Choosing N-representability conditions beyond P, Q and G: 7 electrons in 6 orbitals of the radical [CH]=C=S with its C2–S bond stretched to 1.85 Å

The radical C₂HS (SMILES [CH]=C=S, with its heavy atoms numbered from the left), with its C2–S bond stretched from 1.63 to 1.85 Å. It lies along z. Bond lengths in Å: C1–C2 1.22. We keep 7 electrons in 6 atom-centred combinations of ROHF/6-31G orbitals of the doublet, and freeze the other 22. They are 1 = sp(C2→S), 2 = sp(S→C2), 3 = py(C1), 4 = py(C2), 5 = px(S), 6 = py(S).

H = Σ h_pq E_pq + ½ Σ (pq|rs)(E_pq E_rs − δ_qr E_ps), where E_pq = a_p†a_q + b_p†b_q, and a and b annihilate up and down electrons. Our bounds are for this finite model, defined by these rounded integrals, with h_pq = h_qp, (pq|rs) = (qp|rs) = (rs|pq) and all others zero. All energies are in millihartree.
h11 = −2881, h22 = −2692, h33 = −1688, h44 = −2427, h55 = −2440, h66 = −2451, h12 = −343, h34 = −140, h36 = 13, h46 = −70
(11|11) = 789, (11|22) = 402, (11|33) = 301, (11|44) = 614, (11|55) = 309, (11|66) = 306, (22|22) = 563, (22|33) = 183, (22|44) = 312, (22|55) = 450, (22|66) = 460, (33|33) = 629, (33|44) = 349, (33|55) = 167, (33|66) = 162, (44|44) = 638, (44|55) = 256, (44|66) = 257, (55|55) = 467, (55|66) = 425, (66|66) = 490
(12|12) = 12, (13|13) = 3, (14|14) = 81, (15|15) = 4, (16|16) = 1, (24|24) = 3, (25|25) = 38, (26|26) = 39, (34|34) = 6, (45|45) = 1, (46|46) = 2, (56|56) = 27
(11|12) = 17, (11|34) = −22, (11|46) = 2, (22|12) = 14, (22|34) = −7, (22|46) = 3, (33|12) = 2, (33|34) = −10, (33|36) = 3, (33|46) = −4, (44|12) = 5, (44|34) = −11, (44|46) = −4, (55|34) = −4, (55|36) = 1, (55|46) = −2, (66|12) = −1, (66|34) = −4, (66|36) = 1, (66|46) = −3
(12|46) = 3, (13|14) = −10, (13|24) = −1, (13|26) = −2, (14|16) = 4, (14|24) = 4, (14|26) = 13, (15|25) = 2, (16|24) = 1, (24|26) = 5

How cheaply can we bound the energy E of the lowest doublet to within 0.4? The variational 2-RDM (two-electron reduced density matrix) lower bound, or bootstrap, is a semidefinite program. Its unknowns are the one- and two-body moments (expectation values), and it minimizes ⟨H⟩ under conditions that the true state meets. The moments that it finds, the minimizer, need not be those of any state. They can be taken real, and averaged over spin rotations and the changes of orbitals' signs that leave H unchanged. For an open shell, averaging over rotations makes the program smaller but the bound weaker. We start with the sum rules ⟨N⟩ = 7, ⟨E_pq N⟩ = 7⟨E_pq⟩ and ⟨S²⟩ = ¾, and with ⟨O†O⟩ ≥ 0 for every O that removes two electrons (the P condition), adds two (Q) or moves one (G). At each step we try further conditions, going on to larger ones, up to a limit, if none gains much. We shortlist them by their results, and from that list keep the cheapest that meets the target, or else the cheapest that gains at least three quarters as much as the best.

For orbital 1, say, α1 = a1†a1, β1 = b1†b1, α1′ = 1 − α1, n1 = E11, m1 = 2 − n1, q1 = n1 − 1, S1 is its spin, and z1 and s1 project on zero and single occupation. A configuration lists the number of electrons in each orbital. The upper bound comes from a trial state, here the lowest doublet eigenvector, at −10926.890. Its main configurations, with their weights rounded down, are 111121 37.0%, 201121 15.2%, 110221 11.0%, 021121 9.5%, 112021 6.5%, 200221 3.7%. Numbers are computed in floating point unless they are called proved. Proved bounds are rounded outwards. Unproved energies and gains can be off by 1 in their last digit, as we round them so that they add up. Working uses the printed numbers, an expectation value given without working uses the unrounded moments, and a 0 may be a small number rounded.

Step 1. P, Q and G give −10936.528, which leaves a gap of 9.638. We show a few of the moments, rounded, in units of 10⁻⁴. We mostly pick ones that differ a lot from the trial state's, or that a test below depends on.
moment | meaning | trial state | minimizer
S1·S2 | spin correlation of sp(C2→S) and sp(S→C2) | −4378 | −4423
S1·S6 | spin correlation of sp(C2→S) and py(S) | −309 | −650
S2·S6 | spin correlation of sp(S→C2) and py(S) | 289 | 621
S3·S5 | spin correlation of py(C1) and px(S) | 0 | 20
S4·S5 | spin correlation of py(C2) and px(S) | 0 | 35
E64 | an electron from py(C2) to py(S) | 3043 | 3425
E41² | a pair from sp(C2→S) to py(C2) | −112 | −279
Against the trial state, the minimizer changes the terms of H that move no electrons by −14.83. Among the others, it saves most on moving an electron from py(C2) to py(S) (−6.23).

Erdahl's T1 condition is ⟨O†O + OO†⟩ ≥ 0 for any sum O of products of three annihilators. The three-body terms cancel. T2 is like T1, but for products of a creator followed by two annihilators. The negative eigenvalues of the whole T1 matrix, over spin orbitals, add up to −1898 in those units, with most weight on products of the orbitals 234 (14%), 346 (10%), 126 (7%) and 134 (7%). Those of T2 add up to −8379, led by 1†34 (4%), 2†12 (4%), 1†12 (3%) and 6†12 (3%).

To find the numbered tests, we scan thousands of simple inequalities at the minimizer, and pick a few that it breaks, favouring short ones with a large estimated gain. For contrast, we sometimes add one that it meets.

(1) While px(S) holds one electron, the other orbitals have spin 0 or 1, to make ½ in all. Then S5·S = ½(S² + S5² − (S − S5)²) is ¾ or −¼. So S5·S ≤ ¾ s5.
⟨S5·S⟩ = ⟨¾ s5 + S1·S5 + S2·S5 + S3·S5 + S4·S5 + S5·S6⟩ = ¾(115) + 18 + 16 + 20 + 35 + 1 ≈ 176
⟨¾ s5 − S5·S⟩ = ¾(115) − 176 ≈ −90, which is impossible. The trial state gives 0.

(2) W = 5 S1·S2 − 3 S2·S6 vanishes unless sp(S→C2) has an unpaired electron. If only orbital 1 has one too, W ≥ −15/4, and if only 6 has, W ≥ −¾. If both have, W is ½ in the quartet and −4 or 3 in the doublets. So W ≥ −4 s2.
⟨4 s2 + 5 S1·S2 − 3 S2·S6⟩ = 4(5914) + 5(−4423) − 3(621) = −322, which is impossible. The trial state gives 808. Mixing in 322/1130 ≈ 28% of the trial state would repair it, so alone it can close at most that much of the gap.

(3) This tests the spins and occupations of sp(C2→S), sp(S→C2) and py(S) with the T2 operators u = b2†a1a2, v = b4†a1a4 and w = b6†a1a6, writing (u,v) for ⟨u†v + vu†⟩.
(u,u) = ⟨α1α2β2′ + α1′α2′β2⟩ = ⟨½ s2 + ⅔ S1·S2⟩ = ½(5914) + ⅔(−4423) ≈ 8.3
(v,v) = ⟨α1α4β4′ + α1′α4′β4⟩ = ⟨½ s4 + ⅔ S1·S4⟩ = ½(6467) + ⅔(351) = 3467.5
(w,w) = ⟨α1α6β6′ + α1′α6′β6⟩ = ⟨½ s6 + ⅔ S1·S6⟩ = ½(8868) + ⅔(−650) ≈ 4001
(u,v) = ⟨−a2†b4†b2a4⟩ = ⟨⅔ S2·S4⟩ = ⅔(−358) ≈ −239
(u,w) = ⟨−a2†b6†b2a6⟩ = ⟨⅔ S2·S6⟩ = ⅔(621) = 414
(v,w) = ⟨−a4†b6†b4a6⟩ = ⟨⅔ S4·S6⟩ = ⅔(−1159) ≈ −773
For O = 16u + v − w, (O,O) = 256(8.3) + 3467.5 + 4001 + 32(−239) − 32(414) − 2(−773) ≈ −9757, which is impossible. The trial state gives 4156. So alone it can close at most 9757/13913 ≈ 70% of the gap.

Three sets in braces give the orbitals for each of O's three factors. Doublet or quartet limits O to that spin. We can ask that a few orbitals have a positive reduced density matrix, with only the electron numbers and spins that the other orbitals can complete. Its higher moments are new unknowns, shared with any other condition on those orbitals.
A condition's cost is its number of Lagrange multipliers: one for an equation or inequality, and r(r + 1)/2 for each spin block with r rows, which makes 2034 for P, Q and G. Its least eigenvalue is that of its matrix at the current minimizer, in the moments' units, with a row for each distinct product of operators. Its gain is the rise in the bound when we add it and solve again. A density matrix has a row for each allowed state. Higher moments are chosen to make the least eigenvalue as large as possible, even where kept conditions share them.
To search for good orbitals for a type of condition, we estimate the gains of many choices, solve with up to three of the most promising, and list the best. Other candidates may just take the orbitals of a numbered test. In all we solve with 19 conditions, and list 11.
condition | cost | least eigenvalue | gain
(3) alone | 1 | – | 0.882
(2) alone | 1 | – | 0.170
(1) alone | 1 | – | 0.190
(1) for every choice of orbitals | 6 | – | 0.190
T2 on {3,4,6}†{1,2}{1,2} | 84 | −87 | 1.316
density matrix of {3,4,6} | 104 | −6.9 | 1.831
T1 on {3}{1,4}{2,3,4,6} | 106 | −69 | 2.204
(2) for every choice of orbitals | 120 | – | 0.170
quartet T1 | 210 | −56 | 1.379
T2 on {2,4,6}†{1}{2,4,6} | 216 | −76 | 1.263
doublet T1 on {1,3,4}{1,3,4}{2,3,4,6} | 351 | −82 | 3.863
We keep doublet T1 on {1,3,4}{1,3,4}{2,3,4,6}, and the gap falls to 5.775.

Step 2.
moment | meaning | trial state | minimizer
q1 | excess electrons in sp(C2→S) | 1011 | 1051
S1·S2 | spin correlation of sp(C2→S) and sp(S→C2) | −4378 | −4412
S1·S6 | spin correlation of sp(C2→S) and py(S) | −309 | −610
E64 | an electron from py(C2) to py(S) | 3043 | 3262
E25² | a pair from px(S) to sp(S→C2) | −229 | −623

The negative eigenvalues of T1 add up to −624, led by 126 (13%), 122 (11%), 112 (9%) and 234 (8%). Those of T2 add up to −3396, led by 1†12 (5%), 2†12 (5%), 5†12 (5%) and 6†12 (4%).

(4) This tests the spins and occupations of sp(C2→S), sp(S→C2) and py(S) with the T2 operators u = b1†a1a2, v = b3†a2a3 and w = b6†a2a6.
(u,u) = ⟨α1β1′α2 + α1′β1α2′⟩ = ⟨½ s1 + ⅔ S1·S2⟩ = ½(5926) + ⅔(−4412) ≈ 21.7
(v,v) = ⟨α2α3β3′ + α2′α3′β3⟩ = ⟨½ s3 + ⅔ S2·S3⟩ = ½(6837) + ⅔(296) ≈ 3616
(w,w) = ⟨α2α6β6′ + α2′α6′β6⟩ = ⟨½ s6 + ⅔ S2·S6⟩ = ½(8950) + ⅔(565) ≈ 4852
(u,v) = ⟨a1†b3†b1a3⟩ = ⟨−⅔ S1·S3⟩ = −⅔(−334) ≈ 223
(u,w) = ⟨a1†b6†b1a6⟩ = ⟨−⅔ S1·S6⟩ = −⅔(−610) ≈ 407
(v,w) = ⟨−a3†b6†b3a6⟩ = ⟨⅔ S3·S6⟩ = ⅔(868) ≈ 579
For O = 18u − v − w, (O,O) = 324(21.7) + 3616 + 4852 − 36(223) − 36(407) + 2(579) ≈ −6023, which is impossible. The trial state gives 4094.

(5) X = q1 + q2, the electrons in sp(C2→S) and sp(S→C2) less 2, takes integer values, so X² ≥ X.
⟨X⟩ = ⟨q1 + q2⟩ = 1051 + (−1000) = 51
⟨X²⟩ = ⟨2 − s1 − s2 + 2 q1q2⟩ = 20000 − 5926 − 5925 + 2(−4060) = 29
⟨½X(X − 1)⟩ = ½(29) − ½(51) = −11, which is impossible. The trial state gives 13.4. So alone it can close at most 11/24.4 ≈ 45% of the gap.

T2′ extends T2 by letting each of its two squares add its own single annihilators, on any of the same orbitals, to O.
(6) This tests the amplitude for moving a pair from px(S) to sp(S→C2) with the T2′ operators u = q1a5, v = q2a5 and w = E52a2.
(u,u) = ⟨1 − s1⟩ = 10000 − 5926 = 4074
(v,v) = ⟨1 − s2⟩ = 10000 − 5925 = 4075
(w,w) = ⟨½ − ½ q2 − ½ s2 + ½ q2m5⟩ = 5000 − ½(−1000) − ½(5925) + ½(35) = 2555
(u,v) = ⟨q1q2⟩ = −4060
(u,w) = 0
(v,w) = ⟨−E25²⟩ = 623
For O = 6u + 6v − w, (O,O) = 36(4074) + 36(4075) + 2555 + 72(−4060) − 12(0) − 12(623) = −3877, which is impossible. The trial state gives 1158.

Braces limit O to some orbitals.
We solve with 19 conditions, and list 10.
condition | cost | least eigenvalue | gain
(5) alone | 1 | – | 0.055
(4) with any coefficients | 6 | −21 | 0.296
T1 on {1,2}{1,2}{3,4,6} | 84 | −41 | 0.422
density matrix of {1,2,6} | 104 | −4.9 | 1.179
doublet T1 on {1,2}{1,2}{2,3,4,6} | 105 | −41 | 0.422
T1 on {3}{1,4}{2,3,4,6} | 106 | −4.3 | 0.020
(6) for every choice of orbitals | 120 | – | 0.397
T2 on {1,2}†{1,2}{3,6} | 172 | −67 | 0.561
T2 on {1,3,6}†{2}{1,3,6} | 216 | −44 | 0.542
quartet T2 on {1,2,4,6} | 300 | −33 | 0.556
The last addition has cut the gain of T1 on {3}{1,4}{2,3,4,6} from 2.204 to 0.020. We keep the density matrix of {1,2,6}, and the gap falls to 4.596.

Step 3.
moment | meaning | trial state | minimizer
m5 | holes in px(S) | 11 | 195
S2·S4 | spin correlation of sp(S→C2) and py(C2) | −262 | −387
E64 | an electron from py(C2) to py(S) | 3043 | 3262
E15² | a pair from px(S) to sp(C2→S) | −171 | −371
E25² | a pair from px(S) to sp(S→C2) | −229 | −506

The negative eigenvalues of T1 add up to −529, led by 234 (10%), 346 (10%), 122 (9%) and 112 (7%). Those of T2 add up to −2750, led by 3†34 (4%), 1†12 (4%), 2†12 (4%) and 4†34 (4%).

(7) This tests the amplitude for moving a pair from px(S) to sp(C2→S) with the T2′ operators u = q1a5, v = q2a5 and w = E51a1.
(u,u) = ⟨1 − s1⟩ = 10000 − 5903 = 4097
(v,v) = ⟨1 − s2⟩ = 10000 − 5903 = 4097
(w,w) = ⟨½ − ½ q1 − ½ s1 + ½ q1m5⟩ = 5000 − ½(1036) − ½(5903) + ½(6) = 1533.5
(u,v) = ⟨q1q2⟩ = −4079
(u,w) = ⟨−E15²⟩ = 371
(v,w) = 0
For O = 5u + 5v − w, (O,O) = 25(4097) + 25(4097) + 1533.5 + 50(−4079) − 10(371) − 10(0) = −1276.5, which is impossible. The trial state gives 781.

(8) Let T = S1 + S2, the spin of sp(C2→S) and sp(S→C2), and R = S − T. They must couple to spin ½, so T·S = ½(S² + T² − R²) is 0 if T² = 0, and otherwise has these ranges: T² = ¾, −¼ to ¾; T² = 2, −½ to 1. So T² + 3 T·S ≥ 0.
⟨T²⟩ = ⟨¾ s1 + ¾ s2 + 2 S1·S2⟩ = ¾(5903) + ¾(5903) + 2(−4389) = 76.5
⟨T·R⟩ = ⟨S1·S3 + S1·S4 + S1·S5 + S1·S6 + S2·S3 + S2·S4 + S2·S5 + S2·S6⟩ = −372 + 342 + 10 + (−375) + 334 + (−387) + 20 + 343 = −85
With T·S = T² + T·R, ⟨T² + 3 T·S⟩ = ⟨4 T² + 3 T·R⟩ = 4(76.5) + 3(−85) = 51, so it holds. The trial state gives 142.

(9) This tests the amplitude for moving a pair from px(S) to sp(S→C2) with the T2 operators u = a5†a1a2 and v = b2†a1b5.
(u,u) = ⟨α1α2α5′ + α1′α2′α5⟩ = ⟨¼ − ¼ q1 − ¼ q2 + ¼ q1q2 + ¼ q1m5 + ¼ q2m5 + ⅓ S1·S2 − ⅓ S1·S5 − ⅓ S2·S5⟩ = 2500 − ¼(1036) − ¼(−1010) + ¼(−4079) + ¼(6) + ¼(28) + ⅓(−4389) − ⅓(10) − ⅓(20) = 9.25
(v,v) = ⟨α1β2′β5 + α1′β2β5′⟩ = ⟨¼ + ¼ q1 − ¼ q2 − ¼ q1q2 − ¼ q1m5 + ¼ q2m5 + ⅓ S1·S2 − ⅓ S1·S5 − ⅓ S2·S5⟩ = 2500 + ¼(1036) − ¼(−1010) − ¼(−4079) − ¼(6) + ¼(28) + ⅓(−4389) − ⅓(10) − ⅓(20) ≈ 2564
(u,v) = ⟨a2†b2†b5a5⟩ = ⟨½ E25²⟩ = ½(−506) = −253
For O = 11u + v, (O,O) = 121(9.25) + 2564 + 22(−253) ≈ −1883, which is impossible. The trial state gives 2557. So alone it can close at most 1883/4440 ≈ 42% of the gap.

We solve with 25 conditions, and list 12. From a long list like this one we also drop some at random, but never the best of all.
condition | cost | least eigenvalue | gain
(9) alone | 1 | – | 0.132
(8) for every choice of orbitals | 15 | – | 0.000
density matrix of {3,4,6} | 104 | −4.7 | 0.508
density matrix of {1,2,5} | 104 | −1.8 | 0.327
(7) for every choice of orbitals | 120 | – | 0.158
T2 on {1,2}†{1,2}{3,6} | 172 | −6.8 | 0.017
quartet T1 | 210 | −12 | 0.107
T1 on {2,3,4,6} | 220 | −38 | 0.138
density matrices of {1,2,3}, {1,2,4}, {1,2,5} and {3,4,6} | 416 | −4.7 | 1.480
T2 on {1,2,3,4,6}†{1,2}{2,4} | 750 | −19 | 0.343
quartet T2 on {2,3,4,6}†{1,3,4,6}{2,3,4,6} | 820 | −27 | 0.804
T1 on {1,2,3,4,6} | 875 | −52 | 1.193
We keep the density matrices of {1,2,3}, {1,2,4}, {1,2,5} and {3,4,6}, and the gap falls to 3.116.

Step 4.
moment | meaning | trial state | minimizer
q2q6 | excess electrons in sp(S→C2) times excess electrons in py(S) | −264 | −333
S1·S6 | spin correlation of sp(C2→S) and py(S) | −309 | −420
S2·S6 | spin correlation of sp(S→C2) and py(S) | 289 | 381
E64 | an electron from py(C2) to py(S) | 3043 | 3182
E41² | a pair from sp(C2→S) to py(C2) | −112 | −190
Against the trial state, the minimizer changes the terms of H that move no electrons by −4.69. Among the others, it saves most on moving an electron from py(C2) to py(S) (−2.27).

The negative eigenvalues of T1 add up to −300, led by 234 (14%), 124 (10%), 346 (9%) and 123 (9%). Those of T2 add up to −1559, led by 1†12 (4%), 2†12 (4%), 6†12 (3%) and 1†34 (3%).

(10) An odd number of electrons in sp(C2→S), sp(S→C2), px(S) and py(S) leaves a net spin. With Y = q1 + q2 − m5 + q6 and T = S1 + S2 − S5 + S6, Y + 2Tz is odd, so its square is at least 1, and averaging over rotations gives 3Y² + 4T² ≥ 3.
⟨Y²⟩ = ⟨3 + m5 − s1 − s2 + 2 z5 − s6 + 2 q1q2 − 2 q1m5 + 2 q1q6 − 2 q2m5 + 2 q2q6 − 2 m5q6⟩ = 892
⟨T²⟩ = ⟨¾ s1 + ¾ s2 + ¾ s5 + ¾ s6 + 2 S1·S2 − 2 S1·S5 + 2 S1·S6 − 2 S2·S5 + 2 S2·S6 − 2 S5·S6⟩ = 6792
⟨3Y² + 4T² − 3⟩ = 3(892) + 4(6792) − 30000 = −156, which is impossible. The trial state gives 199. So alone it can close at most 156/355 ≈ 44% of the gap.

The stability condition is ⟨[O†, [H, O]]⟩ ≥ 0 for every combination O of the E_pq, which keeps N and S and so can't lower the energy.
We solve with 14 conditions, and list 8.
condition | cost | least eigenvalue | gain
(10) alone | 1 | – | 0.065
T2 on {1,2}†{3,4,6}{3,4,6} | 192 | −27 | 0.229
quartet T2 on {1,2,3,4} | 300 | −4.1 | 0.016
doublet T1 on {2,4,6}{1,2,3,6}{2,3,4,6} | 630 | −17 | 0.461
stability condition | 666 | – | 0.000
density matrix of {1,2,4,6} | 846 | −0.77 | 1.485
density matrix of {1,2,5,6} | 846 | −0.40 | 0.448
T1 on {1,2,3,4,6} | 875 | −20 | 0.684
We keep the density matrix of {1,2,4,6}, and the gap falls to 1.631.

Step 5.
moment | meaning | trial state | minimizer
m5 | holes in px(S) | 11 | 98
q6 | excess electrons in py(S) | 474 | 571
m5q6 | holes in px(S) times excess electrons in py(S) | 2 | 93
E64 | an electron from py(C2) to py(S) | 3043 | 3135
E25² | a pair from px(S) to sp(S→C2) | −229 | −312

The negative eigenvalues of T1 add up to −142, led by 234 (27%), 123 (14%), 126 (10%) and 346 (9%). Those of T2 add up to −490, led by 1†34 (7%), 4†34 (6%), 6†34 (5%) and 3†12 (4%).

We solve with 19 conditions, and list 9.
condition | cost | least eigenvalue | gain
T1 on {1,2}{3,4}{3,4,6} | 157 | −11 | 0.102
quartet T1 | 210 | −7.9 | 0.060
doublet T1 on {1,4}{2,3}{2,3,4,6} | 253 | −15 | 0.030
quartet T2 on {2,3,4,6} | 300 | −4.0 | 0.053
T2 on {1,2,4}†{3,4}{2,4,6} | 681 | −20 | 0.133
doublet T1 on {1,2,3,4,6} | 820 | −19 | 0.187
T1 on {1,2,3,4,6} | 875 | −19 | 0.224
density matrices of {1,3,4,6} and {2,3,4,6} | 1692 | −0.61 | 1.309
T2′ on {1,3,4,6}†{2,4}{1,3,6} | 2011 | −23 | 0.594
We keep the density matrices of {1,3,4,6} and {2,3,4,6}, and the gap falls to 0.322.

These five additions cost 3409, and meet the target. Leaving out each addition in turn would lose 0.098, 0.000, 0.019, 1.213 and 1.309. So the density matrices of {1,2,3}, {1,2,4}, {1,2,5} and {3,4,6}, the costliest that the target can spare, could now be dropped, which would save 416 and leave a gap of 0.341. For comparison, P, Q and G would leave 2.901 with all of T1 at a cost of 2695, or 0.323 with all of T2′ at a cost of 30201.

For the member of the multiplet with Sz = S, which S₊ annihilates, instead of the average over rotations, P, Q and G alone would cost 5772 and leave an energy gap of 4.042.

For the conditions that we kept, the Lagrange multipliers write H as a constant plus terms with nonnegative expectation values (a sum-of-squares certificate, too long to print). Rounding them and the trial state, checking in exact arithmetic and rounding the result outwards proves −10927.213 ≤ E ≤ −10926.889.
Evaluating the certificate in the trial state shows where the remaining gap is, rounded so as to add up: 0.078 in P, 0.041 in Q, 0.095 in G, 0.041 in doublet T1 on {1,3,4}{1,3,4}{2,3,4,6}, 0.004 in the density matrices of {1,2,3}, {1,2,4}, {1,2,5} and {3,4,6}, 0.042 in the density matrix of {1,2,4,6} and 0.021 in the density matrices of {1,3,4,6} and {2,3,4,6}. The other condition has under 0.001.